3-state Potts model on the triangular lattice, with J₁, J₂, J₃, J₄ and J₅

The infinite triangular lattice consists of the integer points (x, y), with metric R² = x² + xy + y². Each site has one of 3 colours s, and H = Σ J δ(sᵢ, sⱼ), counting each pair once, with couplings labelled by symmetry class.

class | R² | example | pairs per site
1 | 1 | (0,0) to (1,0) | 3
2 | 3 | (0,0) to (1,1) | 3
3 | 4 | (0,0) to (2,0) | 3
4 | 7 | (0,0) to (2,1) | 6
5 | 9 | (0,0) to (3,0) | 3

Bound the ground-state energy per site, E₀, for (J₁, J₂, J₃, J₄, J₅) = (−4, 1, −1, 2, −1), (4, −1, 1, 1, 1) and (4, 4, 3, 1, 2).

With spatial averages P = ⟨δ(sᵢ, sⱼ)⟩, the energy per site is E = 3J₁P₁ + 3J₂P₂ + 3J₃P₃ + 6J₄P₄ + 3J₅P₅. An inequality that holds in every state of a small cluster can be averaged over all the cluster's symmetry images. That makes it a linear constraint on these moments in any configuration, periodic or not. Below, a, b, c, … are the values on a cluster's sites, in order, and brackets give the classes of their pairs. Each step adds a constraint that the last optimum violates, and minimizes E again. The steps were picked from a wider search, with the final certificate known.

For (−4, 1, −1, 2, −1), E = −12P₁ + 3P₂ − 3P₃ + 12P₄ − 3P₅. Term by term, E ≥ −18 at the moments (P₁, P₂, P₃, P₄, P₅) = (1, 0, 1, 0, 1).
On the triangle a (0,0), b (1,0), c (1,1) [ab, bc in class 1; ac in 2], weights 1, −1, 1 give ⟨Σ N²⟩ = 3 − 4P₁ + 2P₂ ≥ 1, or L₁ = 1 − 2P₁ + P₂ ≥ 0. Here N is the total weight of the sites of one colour, and 3 integers with a given sum have the least Σ N² when as equal as possible. It was −1 at the last optimum; now linear programming gives E ≥ −15 at (1, 1, 1, 0, 1).
On the triangle a (0,0), b (0,1), c (2,1) [ab in 1; bc in 3; ac in 4], weights 1, −1, 1 give ⟨Σ N²⟩ = 3 − 2P₁ − 2P₃ + 2P₄ ≥ 1, or L₂ = 1 − P₁ − P₃ + P₄ ≥ 0. It was −1; now E ≥ −12 at (1, 1, 0, 0, 1).
On (0,0), (3,0), (0,1) [ac in 1; bc in 4; ab in 5], weights −1, 1, 1 give ⟨Σ N²⟩ = 3 − 2P₁ + 2P₄ − 2P₅ ≥ 1, or L₃ = 1 − P₁ + P₄ − P₅ ≥ 0. It was −1; now E ≥ −9 at (1, 1, 0, 0, 0).
On a (1,−1), b (0,0), c (2,0), d (3,0), e (0,1) [ab, be, cd in 1; ac, ae, ce in 2; bc in 3; ad, de in 4; bd in 5], weights 1, −1, −1, 1, 1 give ⟨Σ N²⟩ = 5 − 6P₁ − 2P₂ + 2P₃ + 4P₄ − 2P₅ ≥ 1, or L₄ = 2 − 3P₁ − P₂ + P₃ + 2P₄ − P₅ ≥ 0. It was −2, but (3/5, 1/5, 2/5, 0, 2/5) still reaches −9.
On a (1,−1), b (−2,0), c (0,0), d (0,1) [ac, cd in 1; ad in 2; bc in 3; ab, bd in 4], weights 1, 1, −1, 1 give ⟨Σ N²⟩ = 4 − 4P₁ + 2P₂ − 2P₃ + 4P₄ ≥ 1+1, or L₅ = 1 − 2P₁ + P₂ − P₃ + 2P₄ ≥ 0. It was −2/5; now E ≥ −15/2 at (1/2, 0, 0, 0, 1/2).
On a (1,−1), b (0,0), c (3,0), d (0,1) [ab, bd in 1; ad in 2; ac, cd in 4; bc in 5], weights 1, −1, 1, 1 give ⟨Σ N²⟩ = 4 − 4P₁ + 2P₂ + 4P₄ − 2P₅ ≥ 1+1, or L₆ = 1 − 2P₁ + P₂ + 2P₄ − P₅ ≥ 0. It was −1/2, but (1/2, 1/2, 1/2, 0, 1/2) still reaches −15/2.
On a (0,0), b (2,0), c (−1,1), d (2,1), e (0,3) [ac, bd in 1; ab, de in 3; ad, bc, be, ce in 4; ae, cd in 5], weights −1, 1, 1, −1, 1 give ⟨Σ N²⟩ = 5 − 4P₁ − 4P₃ + 8P₄ − 4P₅ ≥ 1, or L₇ = 1 − P₁ − P₃ + 2P₄ − P₅ ≥ 0. It was −1/2; now E ≥ −7 at (2/3, 1/3, 1/3, 1/6, 1/3).
The certificate is E + 7 = L₄ + 3L₅ + L₆ + L₇, in which no term is negative. From above, a search of periodic cells suggests colour 1 where y ≡ 0, 1 mod 6; colour 2 for 4, 5; otherwise colour 3 (6-site cell). Per cell 12 of 18, 6 of 18, 6 of 18, 6 of 36 and 6 of 18 pairs are alike, which matches the optimum, so E₀ = −7.
Relative to the ordering energy (a uniformly random configuration’s energy minus this one’s), −1 + 7 = 6, the gap went 183%, 133%, 83%, 33%, 33%, 8.3%, 8.3%, 0, and dropping one constraint reopens it to 33% (L₄), 17% (L₅), 8.3% (L₆) or 8.3% (L₇). For general couplings the multipliers are (−3J₁ − 3J₃ − 9J₄ − 3J₅)/2 on L₁, (J₃ + J₄ + J₅ − J₁ − 2J₂)/2 on L₄, 3J₄ + 3J₅ on L₅, J₁ + 2J₂ + 2J₃ + 2J₄ − J₅ on L₆ and (−J₁ − 2J₂ − 5J₃ − 5J₄ − 5J₅)/2 on L₇. Varying J₄ alone, the proof holds for 3/2 ≤ J₄ ≤ 2.

For (4, −1, 1, 1, 1), E = 12P₁ − 3P₂ + 3P₃ + 6P₄ + 3P₅. With L₁ to L₇, E ≥ −3 at (0, 1, 0, 0, 0).
On (0,0), (3,0), (1,1) [ac, bc in 2; ab in 5], weights 1, 1, −1 give ⟨Σ N²⟩ = 3 − 4P₂ + 2P₅ ≥ 1, or L₈ = 1 − 2P₂ + P₅ ≥ 0. It was −1; now E ≥ −3/2 at (0, 1/2, 0, 0, 0).
On the rhombus a (0,0), b (1,0), c (0,1), d (1,1) [ab, ac, bc, bd, cd in 1; ad in 2], unit weights give ⟨Σ N²⟩ = 4 + 10P₁ + 2P₂ ≥ 4+1+1, or L₉ = −1 + 5P₁ + P₂ ≥ 0. It was −1/2; now E ≥ −3/10 at (1/10, 1/2, 0, 0, 0).
On a (0,0), b (3,0), c (1,1), d (0,2) [cd in 1; ac, bc in 2; ad in 3; bd in 4; ab in 5], weights 1, 1, −1, 1 give ⟨Σ N²⟩ = 4 − 2P₁ − 4P₂ + 2P₃ + 2P₄ + 2P₅ ≥ 1+1, or L₁₀ = 1 − P₁ − 2P₂ + P₃ + P₄ + P₅ ≥ 0. It was −1/10; now E ≥ 0 at (0, 1, 0, 0, 1).
The certificate is E = 3L₉ + 3L₁₀ + 3P₄. Take colour 1 where x − y ≡ 0 mod 3; colour 2 for 2; otherwise colour 3 (3-site √3×√3 cell). Per cell 0 of 9, 9 of 9, 0 of 9, 0 of 18 and 9 of 9 pairs are alike, which matches the optimum, so E₀ = 0.
Relative to the ordering energy, 7, the gap went 43%, 21%, 4.3%, 0, and dropping one constraint reopens it to 21% (L₉) or 4.3% (L₁₀). For general couplings the multipliers are 3J₁ − 15J₂ − 27J₅ on L₈, 3J₂ + 6J₅ on L₉, 15J₂ + 30J₅ − 3J₁ on L₁₀, 3J₁ − 15J₂ + 3J₃ − 30J₅ on P₃ and 3J₁ − 15J₂ + 6J₄ − 30J₅ on P₄. Varying J₂ alone, the proof holds for −6/5 ≤ J₂ ≤ −1.

For (4, 4, 3, 1, 2), E = 12P₁ + 12P₂ + 9P₃ + 6P₄ + 6P₅. With L₁ to L₁₀, E ≥ 12/5 at (1/5, 0, 0, 0, 0).
On the straight row a (−1,0), b (0,0), c (1,0), d (2,0) [ab, bc, cd in 1; ac, bd in 3; ad in 5], unit weights give ⟨Σ N²⟩ = 4 + 6P₁ + 4P₃ + 2P₅ ≥ 4+1+1, or L₁₁ = −1 + 3P₁ + 2P₃ + P₅ ≥ 0. It was −2/5; now E ≥ 4 at (1/3, 0, 0, 0, 0).
On the rhombus a (1,−1), b (−1,0), c (2,0), d (0,1) [ab, ac, ad, bd, cd in 2; bc in 5], unit weights give ⟨Σ N²⟩ = 4 + 10P₂ + 2P₅ ≥ 4+1+1, or L₁₂ = −1 + 5P₂ + P₅ ≥ 0. It was −1; now E ≥ 87/14 at (5/28, 3/28, 0, 0, 13/28).
On the rectangle a (0,0), b (2,0), c (−1,2), d (1,2) [ac, bd in 2; ab, cd in 3; ad, bc in 4], unit weights give ⟨Σ N²⟩ = 4 + 4P₂ + 4P₃ + 4P₄ ≥ 4+1+1, or L₁₃ = −1 + 2P₂ + 2P₃ + 2P₄ ≥ 0. It was −11/14; now E ≥ 69/10 at (4/25, 1/5, 13/50, 1/25, 0).
On the parallelogram a (0,−1), b (−1,0), c (2,0), d (1,1) [ab, cd in 1; ac, ad, bd in 4; bc in 5], unit weights give ⟨Σ N²⟩ = 4 + 4P₁ + 6P₄ + 2P₅ ≥ 4+1+1, or L₁₄ = −1 + 2P₁ + 3P₄ + P₅ ≥ 0. It was −14/25; now E ≥ 15/2 at (1/6, 1/6, 1/6, 1/6, 1/6).
On a (0,−1), b (2,−1), c (−1,0), d (0,0), e (1,0), f (2,0), g (0,1), k (−1,2), l (0,2) [ac, ad, be, bf, cd, de, dg, ef, eg, gk, gl, kl in 1; ae, bd, cg, dk, el, fg in 2; ab, ag, bg, ce, ck, df, dl, ek, fl in 3; af, ak, bc, bl, cl, fk in 4; al, bk, cf in 5], unit weights give ⟨Σ N²⟩ = 9 + 24P₁ + 12P₂ + 18P₃ + 12P₄ + 6P₅ ≥ 9+9+9, or L₁₅ = −3 + 4P₁ + 2P₂ + 3P₃ + 2P₄ + P₅ ≥ 0. It was −1; now E ≥ 51/5 at (4/25, 1/5, 13/50, 59/100, 0).
On the centred triangle a (0,0), b (3,0), c (1,1), d (0,3) [ac, bc, cd in 2; ab, ad, bd in 5], unit weights give ⟨Σ N²⟩ = 4 + 6P₂ + 6P₅ ≥ 4+1+1, or L₁₆ = −1 + 3P₂ + 3P₅ ≥ 0. It was −2/5; now E ≥ 21/2 at (1/6, 1/6, 1/6, 2/3, 1/6).
The certificate is E − 21/2 = (3/4)L₁₂ + 3L₁₅ + (3/4)L₁₆. Take colour 1 at (0,0), (0,1), (1,2), (1,3); colour 2 at (3,0), (2,1), (3,1), (0,2); otherwise colour 3, with periods (2,2), (−2,4) (12-site 2√3×2√3 cell). Per cell 15 of 36, 6 of 36, 0 of 36, 30 of 72 and 6 of 36 pairs are alike, and the moments are (5/12, 1/6, 0, 5/12, 1/6), so E₀ = 21/2.
Relative to the ordering energy, 15 − 21/2 = 9/2, the gap went 180%, 144%, 95%, 80%, 67%, 6.7%, 0, and dropping one constraint reopens it to 11% (L₁₂), 67% (L₁₅) or 6.7% (L₁₆). The simpler choice of colour 1 where x − y ≡ 0, 1, 5 mod 9; colour 2 for 2, 6, 7; otherwise colour 3 (9-site cell) has moments (2/9, 1/3, 2/9, 5/9, 0), so the certificate's nonzero terms are L₁₂ = 2/3 and L₁₅ = 1/3, and it lies (3/4)·(2/3) + 3·(1/3) = 3/2 above the lower bound.

The searches whose results were kept took 0.08 s, with candidate clusters and inequalities already listed.